Is there a bond in the 5gδg state of an electron and the charges 1.3 and 1.3?

An electron in ℝ³ has H = −½Δ − 1.3/r_A − 1.3/r_B in atomic units, with A and B fixed R apart. In ξ = (r_A+r_B)/R and η = (r_B−r_A)/R, the level that becomes 5g in the united atom, 5gδg, has axial angular momentum m = 2, no node in ξ and 2 nodes in η. With its energy E(R), does W = E + 1.69/R have a well, or dip under its limit at infinite R?

Bounds are rounded outwards (lower ones down, upper ones up), with the well's depth rounded down and distances after "good to" up. The percentage comes from the printed numbers.

At large R, 5gδg becomes the symmetric pair of n = 4 parabolic states with n₁ = 0, n₂ = 1, at −169/3200. There W ≈ −0.05281 + 39/(100R) − 6/R² + 720/(13R³) (uncertified), which repels at long range through the charges 1.3 and 0.3 of the fragments.

With E = −2p²/R², 2r_Ar_B(H−E) is the sum of X = −∂(ξ²−1)∂ + 4/(ξ²−1) + p²(ξ²−1) − 2.6Rξ on ξ > 1 and Y = −∂(1−η²)∂ + 4/(1−η²) + p²(1−η²) on |η| < 1. X's lowest eigenvalue α and Y's third β grow with p and cancel at the level, so 5gδg lies above a trial energy exactly when α + β > 0 there. On Laguerre and Legendre series, X and Y are diagonal plus a sum of squares. Dropping the squares beyond a cut gives exact floors under α and β, and zeroing the coefficients beyond it gives ceilings.
An uncertified scan of the curve suggests three distances, and their energies the trial value W = −0.049, where p² = 0.845R + 0.0245R²:
R = 20, p² ≈ 26.700: α ≥ −34.4 and β ≥ 36.6, so α + β ≥ 2.2.
R = 30, p² ≈ 47.400: α ≤ −52.1 and β ≤ 51.9, so α + β ≤ −0.2.
R = 40, p² ≈ 73.000: α ≥ −69.6 and β ≥ 70.3, so α + β ≥ 0.7.
So W is under −0.049 at 30 but above it at 20 and 40, and has a minimum between. Shorter cuts at N Laguerre and L Legendre terms of the right parity show how many that takes:
N | L | W(20) ≥ | W(30) ≤ | W(40) ≥ | well? | time
2 | 3 | −0.0471 | −0.0487 | −0.0585 | undecided | 7 ms
2 | 4 | −0.0433 | −0.0493 | −0.0545 | undecided | 7 ms
2 | 5 | −0.0433 | −0.0493 | −0.0489 | yes | 8 ms
3 | 6 | −0.0423 | −0.0494 | −0.0482 | yes | 8 ms

Closer triples narrow it. W(30) is at least 9.6×10⁻⁵ under W(28) and 0.00013 under W(32). W(29.6) is at least 1.9×10⁻⁶ under W(29.4) and 6.6×10⁻⁷ under W(29.8). W(29.64) is at least 2.1×10⁻⁸ under W(29.62) and 3.8×10⁻⁹ under W(29.66). So a minimum lies within 0.02 of 29.64, where W ≤ −0.04948.

Here are more enclosures along 5gδg. The kinetic energy T, and W's slope, which the virial theorem gives as −(W+T)/R from unrounded values, are uncertified.
R | E | W + 169/3200 | T | slope
18 | [−0.1307, −0.1306] | [0.0160, 0.0162] | 0.0975 | −0.0034
24 | [−0.1182, −0.1181] | [0.0050, 0.0052] | 0.0661 | −0.00077
30 | [−0.1059, −0.1058] | [0.0032, 0.0034] | 0.0488 | 2.2×10⁻⁵
37 | [−0.0943, −0.0942] | [0.0041, 0.0043] | 0.0426 | 0.00016
49.2 | [−0.0820, −0.0819] | [0.0051, 0.0053] | 0.0476 | −5×10⁻⁸
74 | [−0.0715, −0.0714] | [0.0041, 0.0043] | 0.0518 | −4.3×10⁻⁵

To cover the gaps between these points, note that the product RE falls as R grows, with slope −T. So a floor under E at R keeps W ≥ −0.051 inwards as far as (RE + 1.69)/(−0.051):
E(49.2) ≥ −0.082 gives RW ≥ −2.3444, good to 46.
E(46) ≥ −0.0844 gives RW ≥ −2.1924, good to 43.
E(43) ≥ −0.0872 gives RW ≥ −2.0596, good to 40.4.
E(40.4) ≥ −0.09 gives RW ≥ −1.946, good to 38.2.
E(38.2) ≥ −0.0927 gives RW ≥ −1.85114, good to 36.3.
E(36.3) ≥ −0.0953 gives RW ≥ −1.76939, good to 34.7.
E(34.7) ≥ −0.0977 gives RW ≥ −1.70019, good to 33.4.
E(33.4) ≥ −0.0998 gives RW ≥ −1.64332, good to 32.3.
E(32.3) ≥ −0.1017 gives RW ≥ −1.59491, good to 31.3.
E(31.3) ≥ −0.1035 gives RW ≥ −1.54955, good to 30.39.
In all, 22 steps reach 0, the shortest 0.85 long at R = 27.8. W ≥ −0.0498 takes 53 steps (0.3 s). W ≥ −0.04954 takes 131 steps (0.9 s).

So the least W for R ≤ 49.2 is in [−0.04954, −0.04948], a gap of 3.1% of the depth 0.00192 that comes next. Leaving the well outwards costs at least 0.00192 hartree, as W(49.2) ≥ −0.04756. Its bottom is at least 0.0032 above −169/3200, so this well is only metastable.